Raising a lower bound with many small moment matrices: 3 electrons in 4 orbitals of Fe(CO)₄⁺

Fe(CO)₄⁺, tetrahedral at the metal. Bond lengths in Å: C2–O3 1.15. We keep 3 electrons in 4 localized ROHF/6-31G orbitals of the doublet, and freeze the other 78. Filled in the mean field: 1 = π(C2–O3). Half filled: 2 = dxz(Fe). Empty: 3 = π*(C2–O3), 4 = dxy(Fe).

Let a_p and b_p remove an up and a down electron from orbital p, and E_pq = a_p†a_q + b_p†b_q. Then H = Σ h_pq E_pq + ½ Σ (pq|rs) (E_pq E_rs − δ_qr E_ps) is defined by these rounded integrals, with h_pq = h_qp and (pq|rs) = (qp|rs) = (rs|pq). Any others are set to zero. That can drop small repulsion integrals, apart from their mean field, which we add to h. With that and the rounding, this H is only a model of the active space. Energies are in millihartree.
h11 = −1665, h22 = −1098, h33 = −1191, h44 = −1061, h12 = −7, h13 = 73, h23 = 36, h34 = −8
(11|11) = 631, (11|22) = 199, (11|33) = 513, (11|44) = 200, (22|22) = 771, (22|33) = 280, (22|44) = 763, (33|33) = 545, (33|44) = 286, (44|44) = 878
(12|12) = 2, (13|13) = 146, (23|23) = 9, (24|24) = 32, (34|34) = 3
(11|12) = 18, (11|13) = −116, (11|14) = −2, (11|23) = −25, (22|12) = −11, (22|13) = 43, (22|14) = 2, (22|23) = 51, (22|34) = −2, (33|12) = 4, (33|13) = 20, (33|23) = −18, (33|24) = −3, (44|12) = −11, (44|13) = 46, (44|14) = 2, (44|23) = 50, (44|34) = −3
(12|13) = −14, (13|23) = 4, (24|34) = 3

E₀ is the lowest energy of this finite-basis H for 3 electrons with total spin 1/2. ⟨H⟩ is linear in the moments γ_pq = ⟨E_pq⟩ and Γ(pq|rs) = ⟨E_pq E_rs⟩ − δ_qr γ_ps, the spin-free one- and two-electron reduced density matrices (RDMs). As H is real, we can take the state to be real, with γ_pq = γ_qp and Γ(pq|rs) = Γ(rs|pq) = Γ(qp|sr). Minimizing ⟨H⟩ over all values of the moments that meet a chosen set of necessary conditions is a semidefinite program, and gives a lower bound (the variational 2-RDM method, or bootstrap).

Our operators are the excitations E_pq, the triplet excitations M_pq = √6 b_p†a_q, the singlet pairs S_pq = b_q a_p + b_p a_q, the triplet pairs T_pq = √6 a_q a_p, the hole pairs S† and T†, and c_p = √2 a_p and c†. The square roots only clear fractions. Averaging a state over all directions of its spin leaves γ and Γ unchanged, so we always do so, for trial states too. Then γ and Γ determine the averages of our operators' products. Normal ordering gives
⟨E_pq†E_rs⟩ = δ_pr γ_qs + Γ(qp|rs)
⟨M_pq†M_rs⟩ = 3δ_pr γ_qs − Γ(qp|rs) − 2Γ(qs|rp)
⟨S_pq†S_rs⟩ = Γ(pr|qs) + Γ(ps|qr)
⟨T_pq†T_rs⟩ = Γ(pr|qs) − Γ(ps|qr)
For holes, add 2δ_pq w_rs + 2δ_rs w_pq − δ_ps w_rq − δ_rq w_ps to each Γ(pq|rs), where w = δ − γ.

The N-representability conditions that we impose are:
- Sum rules, two for the number of electrons and one for the total spin: R = Σ γ_pp − 3, R_pq = Σ_r Γ(pq|rr) − 2γ_pq and V = Σ Γ(pq|qp) are zero.
- Box bounds: 0 ≤ γ_pp ≤ 2, 0 ≤ Γ(pp|qq) ≤ 4, and any other γ is within ±1 and Γ within ±2.
- ⟨A†A⟩ ≥ 0 for each single operator A above.
- The square O†O has ⟨O†O⟩ ≥ 0 for every real combination O of the operators in a chosen basis, so that their moment matrix ⟨A†B⟩ is positive semidefinite. It has a block for each type of operator, and the constant 1 counts as type E. Complete blocks give the P (S, T), Q (S†, T†) and G (E, M) conditions.

This H is small enough to diagonalize, so we do that first. To make a trial state, we take the main kets of the exact lowest state, and optimize and round their amplitudes. This trial state, which we don't normalize, gives an upper bound. In its kets, pq creates the singlet pair a_p†b_q† + a_q†b_p†, pp creates a_p†b_p†, and a lone p creates a_p†.
ψ = 200|11 2⟩ − 30|33 2⟩ + 7|13 2⟩ − 4|22 3⟩ + |22 1⟩ + |33 1⟩
Its energy is U ≈ −3423.289, and its correlation energy, counted from its first ket, is 22. The orbitals hold 1.95, 1.00, 0.05 and 0.00 electrons. By the gap we mean U minus the lower bound, and by a gain or loss a rise or fall of the lower bound. We also solve with complete blocks beforehand, and use that bound and E₀ to judge our progress and decide when to stop.

We start with these operators in the basis:
Complete blocks: S†, T†
The bound is then −3703.0.

Small matrices are cheaper than large ones, so instead of enlarging that basis we now choose small sets of operators of one type, and require each set's own moment matrix to be positive semidefinite. Sets may overlap. A step can start a new set, extend one, or merge two, and its cost is the number of new entries below the diagonal. At each step we look for moves that would rule out the current minimizer, and shortlist them by cheap estimates that use ψ. We try each candidate by solving again, and keep the one that gains most for its cost. Those that we show or work through are picked afterwards: the best of each sort of move, and a random sample of the others. Choices are made before rounding, and ties or very near ties are broken arbitrarily. Gains, losses and computed bounds follow from the rounded gaps, so a very small gain or loss shows as zero. Moments, matrix entries, weights and other diagnostics are each rounded from unrounded values, so they can disagree in the last digits, or show as zero when small. Numbers are computed in floating point unless they are called proved. Proved bounds are rounded outwards, and the windows between them come from the printed numbers, as do percentages. By the minimizer we mean the optimal moments, taken near their analytic centre if they aren't unique.

Steps 1 to 13, showing only what we keep:
step | gap | choice | cost | gain
1 | 279.7 | start {S23, S33} | 1 | 185.0
2 | 94.7 | start {S22, S44} | 1 | 8.2
3 | 86.5 | start {S11, S13} | 1 | 14.8
4 | 71.7 | start {S24, S34} | 1 | 10.7
5 | 61.0 | start {T13, T23} | 1 | 9.2
6 | 51.8 | start {T23, T34} | 1 | 7.2
7 | 44.6 | start {T13, T14} | 1 | 6.4
8 | 38.2 | start {S11, S33} | 1 | 4.2
9 | 34.0 | merge {S23, S33} and {S11, S33} | 1 | 4.7
10 | 29.25 | start {S33, S44} | 1 | 4.08
11 | 25.17 | start {S23, S44} | 1 | 3.51
12 | 21.66 | merge {S22, S44} and {S33, S44} | 1 | 2.44
13 | 19.22 | start {S13, S23} | 1 | 1.56

The dual solution is a certificate: it writes ⟨H⟩ as the bound plus nonnegative terms, such as weighted squares. A term's slack is its value in ψ, so the slacks add up to the gap and show where the bound, or ψ, falls short. In a tight certificate, an operator's square can therefore have a large weight only if the operator nearly annihilates ψ. A certificate's split into squares isn't unique, so squares that we quote in different places can come from different splits.

Step 14. The gap is 17.66. We try 19 candidates, and show 5.
Slack in each block or other part of the certificate, leaving out any that rounds to zero: single operators 0.1, S 1.6, S† 12.6, T 0.6, T† 2.8.
Terms with most slack, taking at most one from each block: the square of S13† − 0.81 S11† + 0.44 S23† − 0.42 S33† + … with weight 8.9 has 8.5.
The minimizer has Γ(34|44) = 0.78 (0.00 in ψ; coefficient −6 in ⟨H⟩, counting every term with this moment), Γ(33|44) = 0.10, Γ(34|43) = −0.05 and Γ(44|44) = 0. For O = S34 − S44,
⟨O†O⟩ = [Γ(33|44) + Γ(34|43)] + 2Γ(44|44) − 4Γ(34|44) = 0.05 + 0.00 − 3.12 = −3.07, against 0 in ψ.
candidate | a violated O | ⟨O†O⟩ | in ψ | cost | gain
add S44 to {S24, S34} | S34 − S44 | −3.1 | 0 | 2 | 1.98
start {E13, E44} | E44 + 0.9 E13 | −0.70 | 0.040 | 1 | 1.93
start {E33, E43, E44} | E43 − 0.8 E44 + 0.7 E33 | −2.4 | 0.09 | 3 | 2.41
start {M33, M43} | M33 − M43 | −4.3 | 0.15 | 1 | 0.87
start {S33, S34} | S33 + S34 | −2.9 | 0.09 | 1 | 0.91
We start {E13, E44}.

Step 15. The gap is 15.73. We try 22 candidates, and show 8.
The minimizer has Γ(33|34) = −0.88 (0.00 in ψ; coefficient 0 in ⟨H⟩), Γ(33|33) = 0.06, Γ(33|44) = 0.11 and Γ(34|43) = −0.06. For O = S33 + S34,
⟨O†O⟩ = 2Γ(33|33) + [Γ(33|44) + Γ(34|43)] + 4Γ(33|34) = 0.12 + 0.05 − 3.52 = −3.35, against 0.09 in ψ.
candidate | a violated O | ⟨O†O⟩ | in ψ | cost | gain
merge {S23, S44} and {S22, S33, S44} | S22 + S23 − 0.04 S33 | −2.5 | 0.01 | 2 | 1.34
add S33 to {S24, S34} | S33 + S34 | −3.4 | 0.09 | 2 | 1.15
add S44 to {S24, S34} | S34 − S44 | −2.3 | 0 | 2 | 1.46
add S34 to {S22, S33, S44} | S33 + S34 | −3.4 | 0.09 | 3 | 2.18
add S22 to {S13, S23} | S22 + S23 | −2.5 | 0.01 | 2 | 1.38
start {E33, E34} | E34 + 0.9 E33 | −1.3 | 0.07 | 1 | 0.89
start {M23, M34} | M34 − 0.9 M23 | −2.6 | 0.06 | 1 | 0.31
start {M33, M34} | M33 − M34 | −5.5 | 0.01 | 1 | 1.35
We start {M33, M34}.

Step 16. The gap is 14.38. We try 21 candidates, and show 5.
The minimizer has Γ(34|44) = 0.57 (0.00 in ψ; coefficient −6 in ⟨H⟩), Γ(33|44) = 0.12, Γ(34|43) = −0.07 and Γ(44|44) = 0. For O = S34 − S44,
⟨O†O⟩ = [Γ(33|44) + Γ(34|43)] + 2Γ(44|44) − 4Γ(34|44) = 0.05 + 0.00 − 2.28 = −2.23, against 0 in ψ.
candidate | a violated O | ⟨O†O⟩ | in ψ | cost | gain
merge {S23, S44} and {S22, S33, S44} | S22 + S23 − 0.04 S33 | −2.7 | 0.01 | 2 | 2.60
add S34 to {S23, S44} | S34 − S44 | −2.2 | 0 | 2 | 3.20
start {E22, E23} | E23 + 0.7 E22 | −1.2 | 0.50 | 1 | 1.21
start {M23, M43} | M23 + M43 | −2.9 | 0.21 | 1 | 1.54
start {S22, S23} | S22 + S23 | −2.7 | 0.01 | 1 | 2.60
We start {S22, S23}.

Step 17. The gap is 11.78. We try 23 candidates, and show 8.
Slack by part: E 0.2, S 1.5, S† 7.4, T 0.7, T† 2.0.
The minimizer has Γ(24|33) = 0.71 (0.00 in ψ; coefficient −6 in ⟨H⟩) and Γ(23|34) = 0.68 (0.00 in ψ; coefficient 0 in ⟨H⟩). For A = S34, B = S23 and C = S13,
⟨A†A⟩ = Γ(33|44) + Γ(34|43) = 0.05
⟨A†B⟩ = Γ(23|34) + Γ(24|33) = 1.39, ⟨B†B⟩ = Γ(22|33) + Γ(23|32) = 0.13
⟨A†C⟩ = Γ(13|34) + Γ(14|33) = 0.36, ⟨B†C⟩ = Γ(12|33) + Γ(13|32) = −0.05, ⟨C†C⟩ = Γ(11|33) + Γ(13|31) = 0.02
So O = A − 0.9B − 0.3C has ⟨O†O⟩ = −2.6, against 0.02 in ψ.
candidate | a violated O | ⟨O†O⟩ | in ψ | cost | gain
merge {S24, S34} and {S13, S23} | S34 − 0.9 S23 − 0.3 S13 | −2.6 | 0.02 | 4 | 3.60
merge {S24, S34} and {S23, S44} | S34 − 0.7 S23 − 0.7 S44 | −3.8 | 0.01 | 4 | 5.49
add S34 to {S23, S44} | S34 − S44 | −2.8 | 0 | 2 | 5.34
add S34 to {S13, S23} | S23 − S34 | −2.6 | 0.02 | 2 | 3.00
start {E23, E43} | E43 − 0.9 E23 | −1.0 | 0.07 | 1 | 2.19
start {E32, E34} | E34 − 0.6 E32 | −0.67 | 0.35 | 1 | 1.51
start {M24, M33} | M24 + M33 | −3.7 | 0.01 | 1 | 2.41
start {S23, S34} | S23 − S34 | −2.6 | 0.02 | 1 | 2.63
We add S34 to {S23, S44}.

Step 18. The gap is 6.44. We try 24 candidates, and show 9.
Slack by part: E 0.1, S 1.5, S† 2.2, T 0.8, T† 1.8.
The minimizer has Γ(12|43) = −0.35 (0.00 in ψ; coefficient 0 in ⟨H⟩), Γ(13|42) = 0.35 (0.00 in ψ; coefficient 0 in ⟨H⟩), Γ(11|44) = 0.01, Γ(14|41) = 0.01, Γ(22|33) = 0.06 and Γ(23|32) = 0.06. For O = T14 + T23,
⟨O†O⟩ = [Γ(11|44) − Γ(14|41)] + [Γ(22|33) − Γ(23|32)] + 2[Γ(12|43) − Γ(13|42)] = 0.00 + 0.00 − 1.40 = −1.40, against 0.07 in ψ.
candidate | a violated O | ⟨O†O⟩ | in ψ | cost | gain
merge {S11, S13} and {S13, S23} | S13 + 0.4 S23 − 0.1 S11 | −0.017 | 0.018 | 1 | 0.80
add S13 to {S24, S34} | S13 − 0.9 S34 | −0.53 | 0.005 | 2 | 0.64
add S24 to {S22, S23} | S22 − S24 | −1.8 | <0.01 | 2 | 0.19
start {E23, E44} | E44 + 0.8 E23 | −0.17 | 0.015 | 1 | 1.18
start {M12, M43} | M12 − 0.8 M43 | −0.68 | 0.16 | 1 | 0.34
start {M13, M43} | M43 + 0.9 M13 | −1.1 | 0.25 | 1 | 0.38
start {T13, T34} | T13 + 0.9 T34 | −1.1 | <0.01 | 1 | 0.44
start {T14, T23} | T14 + T23 | −1.4 | 0.07 | 1 | 0.17
start {T24, T34} | T24 + 0.8 T34 | −0.58 | 0 | 1 | 3.41
We start {T24, T34}.

Step 19. The gap is 3.03. We try 26 candidates, and show 8.
Terms with most slack: the square of T13† + 0.91 T12† − 0.13 T23† − 0.09 T24† + … with weight 5.6 has 0.7; the square of S11† − 0.91 S13† + 0.23 S14† + 0.18 S33† + … with weight 35 has 0.6.
candidate | a violated O | ⟨O†O⟩ | in ψ | cost | gain
merge {S11, S13} and {S11, S23, S33} | S13 − 0.9 S33 + 0.003 S23 | −0.58 | 0.11 | 2 | 1.21
merge {T13, T23} and {T23, T34} | T13 + T34 | −0.52 | <0.001 | 1 | 0.44
add S33 to {S11, S13} | S13 − 0.9 S33 | −0.58 | 0.11 | 2 | 1.02
add S13 to {S11, S23, S33} | S13 − 0.9 S33 | −0.58 | 0.11 | 3 | 1.21
add S33 to {S13, S23} | S13 − 0.9 S33 | −0.58 | 0.11 | 2 | 0.85
start {E13, E33} | E13 − 0.9 E33 | −0.21 | 0.14 | 1 | 0.44
start {M13, M33} | M33 + 0.9 M13 | −0.87 | 0.17 | 1 | 0.79
start {S13, S33} | S13 − 0.9 S33 | −0.58 | 0.11 | 1 | 0.80
We start {S13, S33}.

Step 20. The gap is 2.233. We try 26 candidates, and show 6.
Terms with most slack: the square of T13† + 0.7 T12† − 0.12 T24† + 0.06 T14† + … with weight 5.2 has 0.5; the square of S14† − 0.57 S13† + 0.52 S11† + 0.27 S12† + … with weight 4.9 has 0.5; the square of S13 + 0.65 S23 with weight 12 has 0.19.
candidate | a violated O | ⟨O†O⟩ | in ψ | cost | gain
merge {S11, S23, S33} and {S13, S23} | S13 − S33 − 0.2 S11 | −0.11 | 0.001 | 2 | 0.416
merge {T13, T23} and {T23, T34} | T13 + T34 | −0.71 | <0.001 | 1 | 0.732
add T34 to {T13, T23} | T13 + T34 | −0.71 | <0.001 | 2 | 0.732
add T13 to {T23, T34} | T13 + T34 | −0.71 | <0.001 | 2 | 0.732
start {E14, E33} | E14 − 0.8 E33 | −0.38 | 0.058 | 1 | 0.825
start {M32, M43} | M43 + 0.6 M32 | −1.8 | 1.2 | 1 | 0.018
We start {E14, E33}.

Step 21. The gap is 1.408. We try 25 candidates, and show 5.
Terms with most slack: the square of S13† − 0.73 S11† − 0.47 S12† − 0.32 S14† + … with weight 13 has 0.32; the square of S13 + 0.7 S23 with weight 11 has 0.19; the square of S13 − 0.28 S33 with weight 6.5 has 0.15.
candidate | a violated O | ⟨O†O⟩ | in ψ | cost | gain
merge {S11, S13} and {S13, S23} | S13 + 0.6 S23 − 0.06 S11 | −0.012 | 0.0089 | 1 | 0.174
merge {S11, S13} and {S13, S33} | S13 − S33 − 0.2 S11 | −0.11 | 0.001 | 1 | 0.195
add S13 to {S11, S23, S33} | S13 − S33 − 0.2 S11 | −0.11 | 0.001 | 3 | 0.365
start {M11, M14} | M11 + M14 | −0.21 | 0.007 | 1 | 0.209
start {M13, M34} | M34 − 0.9 M13 | −1.1 | 0.11 | 1 | 0.192
We start {M11, M14}.

Step 22. The gap is 1.199. We try 26 candidates, and show 8.
The minimizer has Γ(13|33) = 0.013 (−0.010 in ψ; coefficient 40 in ⟨H⟩), Γ(11|11) = 1.95, Γ(11|13) = 0.09, Γ(11|33) = 0.00, Γ(13|13) = −0.30, Γ(13|31) = 0.00 and Γ(33|33) = 0.045. For O = S13 − S33 − 0.2 S11,
⟨O†O⟩ = [Γ(11|33) + Γ(13|31)] + 2Γ(33|33) + 0.08Γ(11|11) − 4Γ(13|33) − 0.8Γ(11|13) + 0.8Γ(13|13) = 0.000 + 0.090 + 0.156 − 0.052 − 0.072 − 0.240 = −0.118, against 0.001 in ψ.
candidate | a violated O | ⟨O†O⟩ | in ψ | cost | gain
merge {S11, S13} and {S22, S23} | S13 + 0.6 S23 + 0.2 S22 − 0.06 S11 | −0.013 | 0.0075 | 4 | 0.201
merge {S11, S13} and {S13, S33} | S13 − S33 − 0.2 S11 | −0.12 | 0.001 | 1 | 0.208
merge {S13, S23} and {S13, S33} | S13 + 0.4 S23 − 0.2 S33 | −0.0040 | 0.022 | 1 | 0.049
add S12 to {S11, S13} | S13 − 0.1 S12 − 0.04 S11 | −0.0091 | 0.010 | 2 | 0.261
add S13 to {S11, S23, S33} | S13 − S33 − 0.2 S11 | −0.12 | 0.001 | 3 | 0.391
add T12 to {T13, T23} | T13 − 0.1 T12 | −0.020 | 0.029 | 2 | 0.201
add T14 to {T23, T34} | T14 + 0.9 T23 | −0.83 | 0.057 | 2 | 0.013
start {T12, T13} | T13 − 0.1 T12 | −0.020 | 0.029 | 1 | 0.158
We merge {S11, S13} and {S13, S33}.

Step 23. The gap is 0.991. We try 26 candidates, and show 7.
Terms with most slack: the square of S13† − 0.66 S12† − 0.51 S11† − 0.43 S22† + … with weight 9.1 has 0.24; the square of S13 + 0.64 S23 with weight 12 has 0.19.
candidate | a violated O | ⟨O†O⟩ | in ψ | cost | gain
merge {S11, S23, S33} and {S11, S13, S33} | S13 + 0.6 S23 − 0.05 S11 | −0.011 | 0.0078 | 1 | 0.183
add E12 to {E13, E44} | E44 + 0.7 E12 | −0.0089 | 0.012 | 2 | 0.093
add S22 to {S11, S23, S33} | S33 + 0.9 S22 + 0.15 S11 | −0.023 | 0.0016 | 3 | 0.057
add S11 to {S13, S23} | S13 + 0.6 S23 − 0.05 S11 | −0.011 | 0.0078 | 2 | 0.182
add S22 to {S11, S13, S33} | S33 + 0.9 S22 + 0.15 S11 | −0.023 | 0.0016 | 3 | 0.056
add T12 to {T13, T23} | T13 − 0.1 T12 | −0.019 | 0.029 | 2 | 0.200
start {T12, T13} | T13 − 0.1 T12 | −0.019 | 0.029 | 1 | 0.174
We merge {S11, S23, S33} and {S11, S13, S33}.

Step 24. The gap is 0.808. We try 25 candidates, and show 6.
Slack by part: E 0.12, M 0.01, S 0.15, S† 0.37, T 0.06, T† 0.10.
The minimizer has Γ(11|13) = 0.076 (0.068 in ψ; coefficient −232 in ⟨H⟩). For A = M11 and B = M31,
⟨A†A⟩ = 3γ11 − 3Γ(11|11) = 0.0066
⟨A†B⟩ = −3Γ(11|13) = −0.229, ⟨B†B⟩ = 3γ11 − 2Γ(11|33) − Γ(13|31) = 5.85
So O = A + 0.04B has ⟨O†O⟩ = −0.0024, against 0.00029 in ψ.
candidate | a violated O | ⟨O†O⟩ | in ψ | cost | gain
merge {T13, T23} and {T13, T14} | T14 + 0.9 T23 | −0.65 | 0.057 | 1 | 0.006
merge {T13, T23} and {T23, T34} | T13 + 0.8 T34 | −0.060 | 0.0001 | 1 | 0.040
add T12 to {T13, T23} | T13 − 0.1 T12 | −0.021 | 0.029 | 2 | 0.222
start {M11, M31} | M11 + 0.04 M31 | −0.0024 | 0.00029 | 1 | 0.037
start {M32, M33} | M33 − 0.1 M32 | −0.013 | 0.038 | 1 | 0.042
start {T12, T13} | T13 − 0.1 T12 | −0.021 | 0.029 | 1 | 0.203
We start {T12, T13}.

Steps 25 to 29, showing only what we keep:
step | gap | choice | cost | gain
25 | 0.605 | add S12 to {S11, S13, S23, S33} | 4 | 0.180
26 | 0.425 | merge {S22, S33, S44} and {S22, S23} | 2 | 0.045
27 | 0.380 | add E31 to {E13, E44} | 2 | 0.045
28 | 0.335 | start {E12, E14} | 1 | 0.014
29 | 0.321 | start {M12, M14} | 1 | 0.027

We stop here, because the gap meets our target of 0.302. We did try 24 more candidates, which would have gained up to 0.010, but we leave them out. We end with 16 sets and 34 entries, for which the bound is −3423.583 and the gap is 0.294:
set | loss if removed
E14, E33 | 1.032
E13, E31, E44 | 1.797
E12, E14 | 0.032
M33, M34 | 5.51
M11, M14 | 0.228
M12, M14 | 0.027
S24, S34 | 5.69
S13, S23 | 0.000
S23, S34, S44 | 5.30
S11, S12, S13, S23, S33 | 17.25
S22, S23, S33, S44 | 26.00
T13, T23 | 3.73
T23, T34 | 9.66
T13, T14 | 7.90
T24, T34 | 2.382
T12, T13 | 0.000
Merging all the sets of each type would take 76 entries and leave a gap of 0.172.

Completing every block, which gives all of P, Q and G, would leave a gap of 0.043. Adding the T1 and T2 conditions as well, ⟨O†O + OO†⟩ ≥ 0 for every cubic O, would leave 0.022.

For a proof in whole numbers, we take the conditions that we chose, and leave out operators or split blocks wherever that loses little. We then search for whole numbers near their sum-of-squares certificate for 400⟨H⟩, by lattice reduction and simulated annealing, having found nothing good enough for 100⟨H⟩. Each Gram matrix Z below is given by its lower triangle. It is positive semidefinite, since in Gaussian elimination no pivot is negative, and a zero pivot has only zeros beside it, and so Σ Z_AB ⟨A†B⟩ ≥ 0.

E14: 4876
E33: −800 132
Pivots: 4876, 0.74

E44: 1624
E13: 1040 676
E31: 160 104 16
Pivots: 1624, 10, 0

E14: 573
E12: −157 44
Pivots: 573, 1.0

M34: 525
M33: −267 142
Pivots: 525, 6.2

M14: 613
M11: 472 364
Pivots: 613, 0.57

M14: 243
M12: −79 26
Pivots: 243, 0.32

S24: 80858
S34: 9966 1453
Pivots: 80858, 225

S44: 9122
S34: −200 3930
S23: 0 −600 101
Pivots: 9122, 3926, 9.3

S13: 69581
S33: −1833 38799
S23: 3696 −4146 1615
S11: −2792 6018 −777 1024
S12: −626 197 50 52 17
Pivots: 69581, 38751, 996, 0.02, 0.01

S22: 38008
S44: 3200 31187
S23: 9575 600 2420
S33: 870 300 216 23
Pivots: 38008, 30918, 6.5, 1.0

S11†: 62721
S13†: −29008 47348
S12†: 5748 −7808 1347
S33†: 8530 −2767 603 1201
S23†: −2023 104 −50 −304 88
S22†: 200 0 0 30 −9 27
S14†: −92 400 −40 0 0 0 19
Pivots: 62721, 33932, 39, 0.03, 0.18, 18, 0.39

T13: 29842
T23: 2200 163
Pivots: 29842, 0.81

T34: 2224
T23: 600 163
Pivots: 2224, 1.1

T14: 4262
T13: −800 488
Pivots: 4262, 338

T24: 67760
T34: 8766 1136
Pivots: 67760, 2.0

T13†: 28593
T12†: −2834 284
T14†: 1200 −118 52
Pivots: 28593, 3.1, 1.4

Sum rules: −280821 R − 49 R11 − 8800 R12 + 34400 R13 + 1600 R14 + 78053 R22 + 2536 R23 + 29397 R33 − 1600 R34 + 77310 R44 − 149 V
Subtract the averages of all these from 400⟨H⟩. For example, these coefficients of 400⟨H⟩ split as follows:
γ13: 58400 = 127200 (S†) − 68800 (sum rules)
Γ(11|13): −92800 = −11168 (S) − 116032 (S†) + 34400 (sum rules)
Γ(12|13): −11200 = −3108 (S) − 8092 (S†)
Γ(12|21): 800 = 44 (E) − 26 (M) + 17 (S) + 1347 (S†) − 284 (T†) − 298 (sum rules)
Γ(13|13): 58400 = 208 (E) + 24072 (S) + 34120 (S†)
Γ(13|22): 34400 = 100 (S) − 100 (S†) + 34400 (sum rules)
Γ(13|33): 16000 = −7332 (S) − 11068 (S†) + 34400 (sum rules)
The remainder is −1369437 + 2γ34 + 118Γ(11|44) + 226Γ(22|22) + 1219Γ(22|44) − 2Γ(33|34) + 16197Γ(44|44), which by the box bounds is at least −1369443.
So E₀ ≥ −1369443/400. The computed bound was −3423.583, so this shorter proof gives up 0.025.

With the trial state, we have proved −3423.608 ≤ E₀ ≤ −3423.289, a window of 0.319, or 1.5% of ψ's correlation energy. Our earlier diagonalization gave E₀ ≈ −3423.311, so the lower bound is off by 0.297 and the upper by 0.022.